The monomer–dimer gas on a three-dimensional net with coordination 4 and 5

The infinite net has sites A, B and C in each cell (r₁,r₂,r₃). The bonds are A–A(0,0,1), A–B(−1,0,0), A–C, A–C(0,0,−1), B–B(0,0,1), B–C, B–C(0,1,0) and their translates, where a bare letter means cell 0. Dimers cover bonds, no two sharing a site, with activity z = 1. Bound the pressure p = lim (ln Z)/N per site.

Bounds are rounded outwards (lower ones down, upper ones up). Gaps and percentages come from the printed numbers.

By Heilmann–Lieb the matching polynomial's roots are real, with squares x ≤ 4(5 − 1) = 16. So p is the mean of g(x) = ½ ln(1 + x), whose derivatives alternate in sign. By Godsil, ⟨xᵏ⟩ counts closed walks of length 2k on the tree of self-avoiding paths.

From A, the paths of 1, 2, … steps number 5, 18, 62, 222, 792, and the closed walks of 2, 4, … steps 5, 5² + 3×4 + 2×3 = 43, 5³ + 2×5×18 + 3×4² + 2×3² + 62 = 433, then 4721 and 54057.
From B, the paths of 1, 2, … steps number 5, 18, 66, 234, 818, and the closed walks of 2, 4, … steps 5, 5² + 3×4 + 2×3 = 43, 5³ + 2×5×18 + 3×4² + 2×3² + 66 = 437, then 4825 and 55973.
From C, the paths of 1, 2, … steps number 4, 16, 58, 206, 718, and the closed walks of 2, 4, … steps 4, 4² + 4×4 = 32, 4³ + 2×4×16 + 4×4² + 58 = 314, then 3396 and 38864.
With one ring of 3 bonds per cell, the mean first departs from that on the tree of all non-reversing paths at k = 3: 1190/3 − 6×1/3 = 1184/3.

For k = 0, 1, …, the moments mₖ = ⟨xᵏ⟩ begin 1, 14/3, 118/3, 1184/3, 4314, 148894/3, 1772452/3, 21621334/3. The means of (16 − x)xᵏ begin 34/3, 106/3, 704/3, 6002/3, 58178/3, 203284.

A Gauss, Radau or Lobatto rule replaces the spectrum by a few weighted nodes with the same moments up to order K, fixing none, one or both ends of x's range as nodes. The others are the roots of a polynomial that is orthogonal under the weight which vanishes at those ends. The rule integrates a Hermite interpolant of g, whose remainder has one sign, so rules with a node at 0 give lower bounds and the others upper bounds.
K = 1: Lobatto gives (17/24) g(0) + (7/24) g(16), so p ≥ 0.413.
   Gauss gives g(14/3), so p ≤ 0.868.
K = 2: Radau gives (79/177) g(0) + (98/177) g(59/7), so p ≥ 0.621.
   Radau gives (578/657) g(53/17) + (79/657) g(16) ≈ 0.623 + 0.170, so p ≤ 0.793.
K = 3: Lobatto gives 0.3758 g(0) + 0.5685 g(352/53) + (221/3968) g(16) ≈ 0 + 0.5780 + 0.0789, so p ≥ 0.656.
   Gauss, from the roots of 79x² − 950x + 1326, gives 0.6529 g(1.612) + 0.3471 g(10.41) ≈ 0.313 + 0.423, so p ≤ 0.736.
K = 4: Radau, from the roots of 663x² − 10369x + 31325, gives 0.2878 g(0) + 0.4772 g(4.091) + 0.2350 g(11.55) ≈ 0 + 0.388 + 0.297, so p ≥ 0.685.
   Radau, from the roots of 3175x² − 32361x + 35149, gives 0.5805 g(1.236) + 0.39215 g(8.9564) + 0.02730 g(16) ≈ 0.2336 + 0.4506 + 0.0387, so p ≤ 0.723.
K = 5: Lobatto, from the roots of 35149x² − 485365x + 1233327, gives 0.2573 g(0) + 0.44707 g(3.357) + 0.28207 g(10.45) + 0.013603 g(16) ≈ 0 + 0.329 + 0.344 + 0.019, so p ≥ 0.692.
   Gauss, from the roots of 27043x³ − 518855x² + 2431125x − 1609924, gives 0.46942 g(0.7899) + 0.36143 g(6.159) + 0.16915 g(12.24) ≈ 0.137 + 0.356 + 0.218, so p ≤ 0.711.
K = 6: Radau, from the roots of 402481x³ − 9165485x² + 58755975x − 92155708, gives 0.21295 g(0) + 0.37997 g(2.3265) + 0.280289 g(7.75461) + 0.12679 g(12.691) ≈ 0 + 0.22835 + 0.30405 + 0.16589, so p ≥ 0.6982.
   Radau, from the roots of 3807331x³ − 66136535x² + 271822725x − 150137908, gives 0.4292 g(0.6518) + 0.35324 g(5.2960) + 0.2107 g(11.42) + 0.006855 g(16) ≈ 0.1077 + 0.3250 + 0.2654 + 0.0097, so p ≤ 0.7078.

Gaps are relative to the last row's midpoint, p ≈ 0.703, and some odd K are skipped.
K | p ≥ | p ≤ | gap/p
6 | 0.6982 | 0.7078 | 1.4%
7 | 0.6998 | 0.7048 | 0.71%
8 | 0.7014 | 0.7041 | 0.38%
10 | 0.70225 | 0.70301 | 0.11%
12 | 0.70249 | 0.70272 | 0.033%
13 | 0.70252 | 0.70266 | 0.020%
These rules and 13 exact moments took 3 s. The Mayer series begins 7/3 − 59/6 + 592/9 − 2157/4 ≈ −481.0, with growing terms. At K = 8, knowing only x ≤ 32 gives p ≤ 0.7045, and having no ceiling p ≤ 0.7048, which multiply the gap by 1.1 and 1.3.

The covered share of the sites is ρ = ⟨zx/(1 + zx)⟩. Its derivatives in x alternate too, and the rules without the top node are Padé approximants. These are the first few.
ρ ≤ 14z/(3 + 14z) ≤ 0.8236
ρ ≥ 98z/(21 + 177z) ≥ 0.4949
ρ ≤ (1106z + 3978z²)/(237 + 2850z + 3978z²) ≤ 0.7197
ρ ≥ (9282z + 66932z²)/(1989 + 31107z + 93975z²) ≥ 0.5997
ρ ≤ (378602z + 4072896z² + 4829772z³)/(81129 + 1556565z + 7293375z² + 4829772z³) ≤ 0.6745
K = 13 gives 0.64750 ≤ ρ ≤ 0.64841. The Bethe approximation, which ignores rings, gives p ≈ 0.7041, and that lies 0.20% of p above the upper bound.